Making a bootstrap see the offset charge of a Cooper-pair box with Josephson energy −6 cos φ + cos 2φ

An island has H = 4(n − g)² + V in units of e²/2C, with V = −6 cos φ + cos 2φ and offset charge g = 0.2. The phase has period 2π, and n = −i d/dφ counts Cooper pairs, with no cut-off. Bound the ground energy E₀.

Bounds, including those on ε and the shift, are rounded outwards (lower ones down, upper ones up). Gaps and percentages come from the printed numbers.

The charging energy is 4n² − 1.6n + 0.16. With u = exp(iφ), n − g has the same commutators as n, so squares alone can't prove more than the ground energy at g = 0. But charges are integers, which makes P = n(n − 1) nonnegative.

The bound that ignores the offset is min ε, where ε is the local energy of any exp F at g = 0. Take
  F = 0.84 cos φ − 0.07 cos 2φ
  ∂F = −0.84 sin φ + 0.14 sin 2φ
  ε = −1.4504 − 2.1696 cos φ + 1.2912 cos 2φ − 0.4704 cos 3φ + 0.0392 cos 4φ
A sum of squares proves ε ≥ −2.78, so E₀ ≥ −2.78. On the charge states −1, 0, 1, 2,
  H = [5.76, −3, 0.5, 0; −3, 0.16, −3, 0.5; 0.5, −3, 2.56, −3; 0, 0.5, −3, 12.96],
and the vector (0.32, 1, 0.6, 0.08) gives E₀ ≤ −2.5746.

Level L imposes ⟨O†O⟩ ≥ 0 on products of up to L of V's exponentials, or up to L − 1 and one charge, and ⟨O†PO⟩ ≥ 0 on products of up to L − 1. The duals are checked exactly. The gap is the distance to the best upper bound, relative to the shift E₀(g) − E₀(0) ≈ 0.0203.

L | free moments | lower bound without P | with P | gap | seconds
1 | 8 | −2.769 | −2.769 | 9.2 | 0.02
2 | 20 | −2.610 | −2.595 | 0.62 | 0.03
3 | 32 | −2.60290 | −2.58274 | 0.021 | 0.07
4 | 44 | −2.6026146 | −2.5823294 | 3.3×10⁻⁴ | 0.1
5 | 56 | −2.60260654 | −2.582322854 | 3.5×10⁻⁶ | 0.3

A trial state with |n| ≤ 30 gives E₀ ≤ −2.582322783. At g = 0, the last bound without P and a similar trial state put E₀(0) in [−2.60260654, −2.602606322], so the shift lies in [0.020283468, 0.020283757]. At level 2 the heaviest term with P is about 0.80 O†PO, with O ≈ 1 − 0.2u − 0.4u⁻¹ + 0.1u⁻², rounded to tenths and without any smaller terms.

kept at level 3 (selected cases) | lower bound | part of the full gain
no P | −2.60290 | 0%
only ⟨P⟩ ≥ 0 | −2.60290 | 0%
⟨O†PO⟩ with up to one exponential | −2.58804 | 73.7%
everything | −2.58274 | 100%

The last optimum without P has ⟨n⟩ = g and ⟨n(n − 1)⟩ = 0.13, so ⟨P⟩ ≥ 0 by itself doesn't exclude it.

As the offset varies:

g | E₀, from level 3 and a trial state
0.1 | [−2.59754, −2.59704]
0.3 | [−2.56386, −2.56375]
0.4 | [−2.548441, −2.548417]
0.5 | [−2.5424929, −2.5424830]